Adsorbed layer on the stuffed honeycomb lattice, with V₁, V₁′, V₂, V₃, ε_A and ε_B

The infinite stuffed honeycomb lattice consists of the integer points (x, y), of type A where x − y is divisible by 3 and B elsewhere, with metric R² = x² + xy + y². Each site has an occupation n = 0 or 1, and H = Σ V nᵢnⱼ, counting each pair once, with couplings labelled by symmetry class. A particle also costs ε_A on type A and ε_B on type B. The particles model adatoms on the top (A) and hollow (B) sites of a close-packed layer, ignoring any lower symmetry of the substrate.

class | R² | example | pairs per site
1 | 1 | (0,0) to (1,0), A–B | 2
1′ | 1 | (1,0) to (0,1), B–B | 1
2 | 3 | (2,0) to (0,1), B–B | 2
3 | 4 | (0,0) to (2,0), A–B | 2

Bound the least energy per site E₀ at each coverage θ from 0 to 1, for (V₁, V₁′, V₂, V₃, ε_A, ε_B) = (6, −1, 7, 2, 2, 0), (5, 1, 1, −1, 0, 1) and (6, 2, 5, 5, 0, 0).

With spatial averages θ = ⟨n⟩ and P = ⟨nᵢnⱼ⟩, the energy per site is E = 2V₁P₁ + V₁′P₁′ + 2V₂P₂ + 2V₃P₃ + (1/3)ε_A θ_A + (2/3)ε_B θ_B. An inequality that holds in every state of a small cluster can be averaged over all the cluster's symmetry images. That makes it a linear constraint on these moments in any configuration, periodic or not. Below, a, b, c, … are the values on a cluster's sites, in order, and brackets give the classes of their pairs. Coexisting domains of two structures attain the chord between their points (θ, E). Kanamori's method proves a chord to be E₀ by writing E minus the chord as a sum of nonnegative terms. Overall θ = (θ_A + 2θ_B)/3.

For (6, −1, 7, 2, 2, 0), E = (2/3)θ_A + 12P₁ − P₁′ + 14P₂ + 4P₃. A search of periodic cells suggests these structures, with moments (θ_A, θ_B, P₁, P₁′, P₂, P₃):
I: the empty lattice; (0, 0, 0, 0, 0, 0); θ = 0, E = 0
II: particles only at (0,1), (2,1), with periods (3,0), (0,3) (9-site √3×√3 cell); (0, 1/3, 0, 1/9, 0, 0); θ = 2/9, E = −1/9
III: particles on type A and vacancies on type B; (1, 0, 0, 0, 0, 0); θ = 1/3, E = 2/3
IV: vacancies only at (1,0), (2,0), (0,1), (2,1), with periods (3,0), (0,3) (9-site √3×√3 cell); (1, 1/3, 1/3, 1/9, 0, 1/3); θ = 5/9, E = 53/9
V: vacancies only where x − y ≡ 1, 2 mod 6 (6-site cell); (1, 1/2, 1/2, 1/3, 1/6, 1/2); θ = 2/3, E = 32/3
VI: vacancies only at (0,1), (2,1), with periods (3,0), (0,3) (9-site √3×√3 cell); (1, 2/3, 2/3, 4/9, 1/3, 2/3); θ = 7/9, E = 140/9
VII: the full lattice; (1, 1, 1, 1, 1, 1); θ = 1, E = 89/3

On the centred triangle a (1,−1), b (1,0), c (2,0), d (0,1) [types BBBB; ab, bc, bd in class 1′; ac, ad, cd in 2], the integer N = a−b+c+d has ⟨N⟩ = 2θ_B and ⟨N²⟩ = 4θ_B − 6P₁′ + 6P₂, so N(N−1) ≥ 0 gives L₁ = θ_B − 3P₁′ + 3P₂ ≥ 0.
Chord I–II is exact, as E + (1/2)θ = (1/3)L₁ + (5/6)θ_A + 12P₁ + 13P₂ + 4P₃ ≥ 0.
On the centred triangle a (1,−1), b (−1,0), c (0,0), d (0,1) [types BBAB; ac, bc, cd in 1; ab, ad, bd in 2], N = a+b+c+d has ⟨N⟩ = θ_A + 3θ_B and ⟨N²⟩ = θ_A + 3θ_B + 6P₁ + 6P₂, so (N−1)(N−2) ≥ 0 gives L₂ = 1 − θ_A − 3θ_B + 3P₁ + 3P₂ ≥ 0.
Chord II–III is exact, as E − (7θ − 5/3) = (1/3)L₁ + (5/3)L₂ + 7P₁ + 8P₂ + 4P₃ ≥ 0.
On (0,0), (2,0), (0,1) [types ABB; ac in 1; bc in 2; ab in 3], (a+b+c−1)(a+b+c−2) ≥ 0 gives L₃ = 1 − θ_A − 2θ_B + P₁ + P₂ + P₃ ≥ 0.
Chord III–IV is exact, as E − ((47/2)θ − 43/6) = (1/3)L₁ + (8/3)L₂ + 4L₃ + (1/2)(1 − θ_A) + P₂ ≥ 0.
On (0,0), (1,0) [types AB; in class 1], L₄ = ⟨b(1−a)⟩ = θ_B − P₁ ≥ 0.
On (0,0), (2,0) [types AB; in class 3], L₅ = ⟨(1−a)(1−b)⟩ = 1 − θ_A − θ_B + P₃ ≥ 0.
On the sites of L₂, N = a+b+c+d has ⟨N⟩ = θ_A + 3θ_B and ⟨N²⟩ = θ_A + 3θ_B + 6P₁ + 6P₂, so (N−2)(N−3) ≥ 0 gives L₆ = 3 − 2θ_A − 6θ_B + 3P₁ + 3P₂ ≥ 0.
Chord IV–V is exact, as E − (43θ − 18) = (1/3)L₁ + L₄ + 4L₅ + (13/3)L₆ + (1 − θ_A) ≥ 0.
On the sites of L₁, N = a−b+c+d has ⟨N⟩ = 2θ_B and ⟨N²⟩ = 4θ_B − 6P₁′ + 6P₂, so (N−1)(N−2) ≥ 0 gives L₇ = 1 − θ_B − 3P₁′ + 3P₂ ≥ 0.
Chord V–VI is exact, as E − (44θ − 56/3) = L₄ + 4L₅ + (13/3)L₆ + (1/3)L₇ + (4/3)(1 − θ_A) ≥ 0.
On the sites of L₄, L₈ = ⟨(1−a)(1−b)⟩ = 1 − θ_A − θ_B + P₁ ≥ 0.
On (2,0), (0,1) [types BB; in class 2], L₉ = ⟨(1−a)(1−b)⟩ = 1 − 2θ_B + P₂ ≥ 0.
Chord VI–VII is exact, as E − ((127/2)θ − 203/6) = 4L₅ + (1/3)L₇ + 12L₈ + 13L₉ + (9/2)(1 − θ_A) ≥ 0.

So at chemical potential μ the ground state has θ = 2/9 for −1/2 < μ < 7, θ = 1/3 for 7 < μ < 47/2, θ = 5/9 for 47/2 < μ < 43, θ = 2/3 for 43 < μ < 44 and θ = 7/9 for 44 < μ < 127/2. A linear program at fixed θ also bounds E₀, starting from the range that the one-site moments leave each term alone (Fréchet's inequalities). The table gives its bound at the θ of II, III, IV, V and VI as larger clusters are admitted, and the worst gap there, relative to the 278/81 by which IV beats a random arrangement with the same θ, which has E = 755/81.

θ | 2/9 | 1/3 | 5/9 | 2/3 | 7/9 | gap
each term alone (Fréchet) | −1/3 | −1/2 | 47/18 | 49/6 | 46/3 | 96%
plus L on ≤ 3 sites | −1/3 | −1/2 | 71/18 | 49/6 | 46/3 | 73%
plus L on ≤ 4 sites | −1/9 | 2/3 | 53/9 | 32/3 | 140/9 | 0

For (5, 1, 1, −1, 0, 1), E = (2/3)θ_B + 10P₁ + P₁′ + 2P₂ − 2P₃. The candidates are:
I: θ = 0, E = 0
VIII: particles only at (0,0), (2,0), (0,2), with periods (2,2), (−2,4) (12-site 2×2 cell); (1/4, 1/4, 0, 0, 0, 1/4); θ = 1/4, E = −1/3
III: θ = 1/3, E = 0
IX: particles only where x + y ≡ 0 mod 2 (6-site cell); (1/2, 1/2, 1/6, 1/6, 1/6, 1/2); θ = 1/2, E = 3/2
X: vacancies on type A and particles on type B; (0, 1, 0, 1, 1, 0); θ = 2/3, E = 11/3
XI: vacancies only at (0,0), (2,0), (0,2), with periods (2,2), (−2,4) (12-site 2×2 cell); (3/4, 3/4, 1/2, 1/2, 1/2, 3/4); θ = 3/4, E = 11/2
VII: θ = 1, E = 35/3

On the sites of L₅, L₁₀ = ⟨b(1−a)⟩ = θ_B − P₃ ≥ 0.
On the sites of L₅, L₁₁ = ⟨a(1−b)⟩ = θ_A − P₃ ≥ 0.
Chord I–VIII is exact, as E + (4/3)θ = (14/9)L₁₀ + (4/9)L₁₁ + 10P₁ + P₁′ + 2P₂ ≥ 0.
On a (1,−1), b (0,0), c (1,0), d (2,0), e (0,1) [types BABBB; ab, bc, be in 1; ac, cd, ce in 1′; ad, ae, de in 2; bd in 3], N = a+2b+c−d+e has ⟨N⟩ = 2θ_A + 2θ_B and ⟨N²⟩ = 4θ_A + 4θ_B + 12P₁ + 2P₁′ − 2P₂ − 4P₃, so (N−1)(N−2) ≥ 0 gives L₁₂ = 1 − θ_A − θ_B + 6P₁ + P₁′ − P₂ − 2P₃ ≥ 0.
Chord VIII–III is exact, as E − (4θ − 4/3) = (1/3)L₂ + L₁₂ + 3P₁ + 2P₂ ≥ 0.
On (−1,0), (0,0), (0,1) [types BAB; ab, bc in 1; ac in 2], (a+b+c−1)(a+b+c−2) ≥ 0 gives L₁₃ = 1 − θ_A − 2θ_B + 2P₁ + P₂ ≥ 0.
On (0,0), (1,0), (0,1) [types ABB; ab, ac in 1; bc in 1′], (a+b+c−1)(a+b+c−2) ≥ 0 gives L₁₄ = 1 − θ_A − 2θ_B + 2P₁ + P₁′ ≥ 0.
Chord III–IX is exact, as E − (9θ − 3) = (4/9)L₂ + (2/9)L₁₀ + (8/9)L₁₂ + (14/9)L₁₃ + (1/9)L₁₄ ≥ 0.
On (0,0), (1,0), (2,0) [types ABB; ab in 1; bc in 1′; ac in 3], (a+b−c)(a+b−c−1) ≥ 0 gives L₁₅ = θ_B + P₁ − P₁′ − P₃ ≥ 0.
Chord IX–X is exact, as E − (13θ − 5) = (2/3)L₆ + 3L₁₄ + 2L₁₅ ≥ 0.
On (1,0), (0,1) [types BB; in class 1′], L₁₆ = ⟨(1−a)(1−b)⟩ = 1 − 2θ_B + P₁′ ≥ 0.
Chord X–XI is exact, as E − (22θ − 11) = (2/3)L₆ + 8L₈ + 2L₁₁ + L₁₆ ≥ 0.
Chord XI–VII is exact, as E − ((74/3)θ − 13) = 10L₈ + 2L₉ + (2/9)L₁₀ + (16/9)L₁₁ + L₁₆ ≥ 0.
So θ = 1/4 for −4/3 < μ < 4, θ = 1/3 for 4 < μ < 9, θ = 1/2 for 9 < μ < 13, θ = 2/3 for 13 < μ < 22 and θ = 3/4 for 22 < μ < 74/3. At θ = 2/3 the linear program's bound, with Fréchet's inequalities always kept, drops from 11/3 to 31/9 without L₆. No other single L matters there.

For (6, 2, 5, 5, 0, 0), E = 12P₁ + 2P₁′ + 10P₂ + 10P₃. The candidates are:
I: θ = 0, E = 0
III: θ = 1/3, E = 0
XII: particles only at (0,0), (3,0), (0,1), (1,1), (2,1), (0,3), with periods (2,2), (−2,4) (12-site 2×2 cell); (1, 1/4, 1/4, 0, 0, 1/4); θ = 1/2, E = 11/2
IV: θ = 5/9, E = 68/9
X: θ = 2/3, E = 12
VI: θ = 7/9, E = 170/9
XIII: vacancies only at (0,1), (2,1), with periods (2,2), (−2,4) (12-site 2×2 cell); (1, 3/4, 3/4, 1/2, 1/2, 3/4); θ = 5/6, E = 45/2
VII: θ = 1, E = 34

Chord I–III is exact, as E = 12P₁ + 2P₁′ + 10P₂ + 10P₃ ≥ 0.
Chord III–XII is exact, as E − (33θ − 11) = 10L₃ + L₁₄ + P₁′ ≥ 0.
On the sites of L₁₂, N = a+2b+c+d+e has ⟨N⟩ = 2θ_A + 4θ_B and ⟨N²⟩ = 4θ_A + 4θ_B + 12P₁ + 6P₁′ + 6P₂ + 4P₃, so (N−3)(N−4) ≥ 0 gives L₁₇ = 6 − 5θ_A − 12θ_B + 6P₁ + 3P₁′ + 3P₂ + 2P₃ ≥ 0.
Chord XII–IV is exact, as E − (37θ − 13) = 8L₃ + (2/3)L₅ + (2/3)L₁₇ + (1/3)(1 − θ_A) ≥ 0.
Chord IV–X is exact, as E − (40θ − 44/3) = 6L₃ + (8/3)L₅ + (2/3)L₆ + (2/3)L₁₇ ≥ 0.
On the sites of L₁₂, N = a+b+c+d+e has ⟨N⟩ = θ_A + 4θ_B and ⟨N²⟩ = θ_A + 4θ_B + 6P₁ + 6P₁′ + 6P₂ + 2P₃, so (N−3)(N−4) ≥ 0 gives L₁₈ = 6 − 3θ_A − 12θ_B + 3P₁ + 3P₁′ + 3P₂ + P₃ ≥ 0.
Chord X–VI is exact, as E − (62θ − 88/3) = (26/3)L₅ + (2/3)L₇ + 8L₈ + 4L₉ + (4/3)L₁₈ ≥ 0.
Chord VI–XIII is exact, as E − (65θ − 95/3) = (28/3)L₅ + 10L₈ + 8L₉ + (2/3)L₁₈ + (1/3)(1 − θ_A) ≥ 0.
Chord XIII–VII is exact, as E − (69θ − 35) = 10L₅ + 12L₈ + 10L₉ + 2L₁₆ + (1 − θ_A) ≥ 0.
So θ = 1/3 for 0 < μ < 33, θ = 1/2 for 33 < μ < 37, θ = 5/9 for 37 < μ < 40, θ = 2/3 for 40 < μ < 62, θ = 7/9 for 62 < μ < 65 and θ = 5/6 for 65 < μ < 69.

The searches whose results were kept took 0.5 s.